The magnetization curve of the spin-(½, 3/2, ½) Heisenberg strip of corner-sharing triangles with pendant spins

Each cell n ∈ ℤ has spins aₙ, bₙ and cₙ of lengths ½, 3/2 and ½ (ħ = 1), and

H = H₀ − h Sᶻ_total, with H₀ = Σₙ [aₙ·bₙ + bₙ·aₙ₊₁ + 0.5 aₙ·aₙ₊₁ + bₙ·cₙ].

Bound M, the ground state's Sᶻ per cell, for h ≥ 0.

Bounds on energies, M and h are rounded outwards (lower ones down, upper ones up). Widths come from the printed bounds.

Let e(h) be the ground-state energy per cell. At h = 1.2, the translates of

K = 0.5 a₁·b₁ + 0.5 a₂·b₂ + b₁·a₂ + 0.5 a₁·a₂ + b₁·c₁ − 0.5 aᶻ₁ − 0.7 aᶻ₂ − 1.25 bᶻ₁ + 0.05 bᶻ₂ − 1.2 cᶻ₁

add up to H. The lowest sectors of K begin at −3.658 for total Sᶻ = −½ (26 states), −3.6894 for ½ (26), −3.687 for 3/2 (20) and −3.663 for 5/2 (12). So e(1.2) ≥ −3.690.

Below, L ≤ e comes in the same way from clusters of up to eight spins, with the best added operator that cancels between translates. These are separate certificates, which are not printed, and L(1.2) = −3.6239 improves on the bound from K. A matrix-product state with ⟨H₀⟩ ≤ ε and magnetization m (both rounded safely) gives e ≤ U = ε − hm, rounded up. Reversing all spins shows that M ≥ 0 for h > 0. A ground state at h is a trial state at h′, so (h′ − h)M ≤ U(h) − L(h′), and the best h′ on each side gives the last column. A cluster certificate proves M = 2.5 for h > 4.225.

h | ε | m | U | L | proved M
0 | −3.0166 | 0.5 | −3.0166 | −3.044 | within ±0.51
0.4 | −3.0166 | 0.5 | −3.2166 | −3.22621 | 0.431 to 0.510
0.8 | −3.0166 | 0.5 | −3.4166 | −3.4237 | 0.475 to 0.519
1.2 | −3.0166 | 0.5 | −3.6166 | −3.6239 | 0.48 to 0.71
1.6 | −2.4728 | 0.8765 | −3.8752 | −3.898 | 0.62 to 1.14
2 | −1.6549 | 1.3282 | −4.3113 | −4.328 | 1.03 to 1.51
2.4 | −1.3043 | 1.5 | −4.9043 | −4.912 | 1.440 to 1.520
2.8 | −1.3043 | 1.5 | −5.5043 | −5.512 | 1.48 to 1.69
3.2 | −0.4453 | 1.7822 | −6.1483 | −6.178 | 1.59 to 1.93
3.6 | 0.1896 | 1.9695 | −6.9006 | −6.919 | 1.80 to 2.04
4 | 0.4787 | 2.045 | −7.7013 | −7.716 | 1.95 to 2.31
4.4 | 2.375 | 2.5 | −8.625 | −8.625 | 2.5

The trial energy −3.0166 − 0.5h exceeds L(0) by at most 0.0274 and L(1.2) by at most 0.0073, so 0.5 − 0.0274/h ≤ M ≤ 0.5 + 0.0073/(1.2 − h) in between. For 0.3 ≤ h ≤ 0.9, this keeps M within 0.40 to 0.53, where 1/2 is 1/5 of saturation. The trial state at h = 0 has, averaged over n, ⟨aᶻₙ⟩ = −0.283, ⟨bᶻₙ⟩ = 1.037, ⟨cᶻₙ⟩ = −0.254, ⟨aₙ·bₙ⟩ = −0.939, ⟨bₙ·aₙ₊₁⟩ = −0.939, ⟨aₙ·aₙ₊₁⟩ = 0.173 and ⟨bₙ·cₙ⟩ = −1.225.

The trial energy −1.3043 − 1.5h exceeds L(2) by at most 0.0237 and L(2.8) by at most 0.0077, so 1.5 − 0.0237/(h − 2) ≤ M ≤ 1.5 + 0.0077/(2.8 − h) in between. For 2.5 ≤ h ≤ 2.7, this keeps M within 1.45 to 1.58, where 3/2 is 3/5 of saturation. The trial state at h = 2.4 has, averaged over n, ⟨aᶻₙ⟩ = −0.194, ⟨bᶻₙ⟩ = 1.246, ⟨cᶻₙ⟩ = 0.449, ⟨aₙ·bₙ⟩ = −0.873, ⟨bₙ·aₙ₊₁⟩ = −0.873, ⟨aₙ·aₙ₊₁⟩ = 0.153 and ⟨bₙ·cₙ⟩ = 0.366.

At h = 0.8, the rows 0.4 and 1.2 give (−3.22621 + 3.4166)/0.4 ≤ M ≤ (−3.4166 + 3.6239)/0.4. That interval depends on the cluster (a run of sites in the order a₁, b₁, c₁, a₂, …) as follows. The row a₁…b₂ beats the −3.690 of K on the same cluster, because K has only simple weights and no other added operator.

best of up to three clusters of each length, by the sum of both L | L(0.4) | L(1.2) | M(0.8) | width, as a part of saturation | time
a₁…a₂ | −3.649 | −3.814 | 0 to 1.00 | 40% | 0.1 s
a₁…b₂ | −3.245 | −3.676 | 0.42 to 0.65 | 9.2% | 0.3 s
c₁…b₃ | −3.244 | −3.648 | 0.43 to 0.58 | 6.0% | 0.5 s
b₁…b₃ | −3.22621 | −3.6261 | 0.475 to 0.524 | 2.0% | 5 s
first table (up to 8 spins) | −3.22621 | −3.6239 | 0.475 to 0.519 | 1.8% | 5 s

The rounded table can't prove an exactly flat plateau, but it limits how wide one can be. A state of magnetization M has ⟨H₀⟩ ≥ L + hM for every row of the first table. To be a ground state it must lie at or below every trial energy, which is possible only between the fields listed here for chosen values of M.

M | ⟨H₀⟩ ≥ | lowest h | highest h
1/2 | −3.0237 | 0 | (−2.4728 + 3.0237)/(0.8765 − 0.5) ≤ 1.47
3/2 | −1.312 | (−1.312 + 1.6549)/(1.5 − 1.3282) ≥ 1.99 | (−0.4453 + 1.312)/(1.7822 − 1.5) ≤ 3.08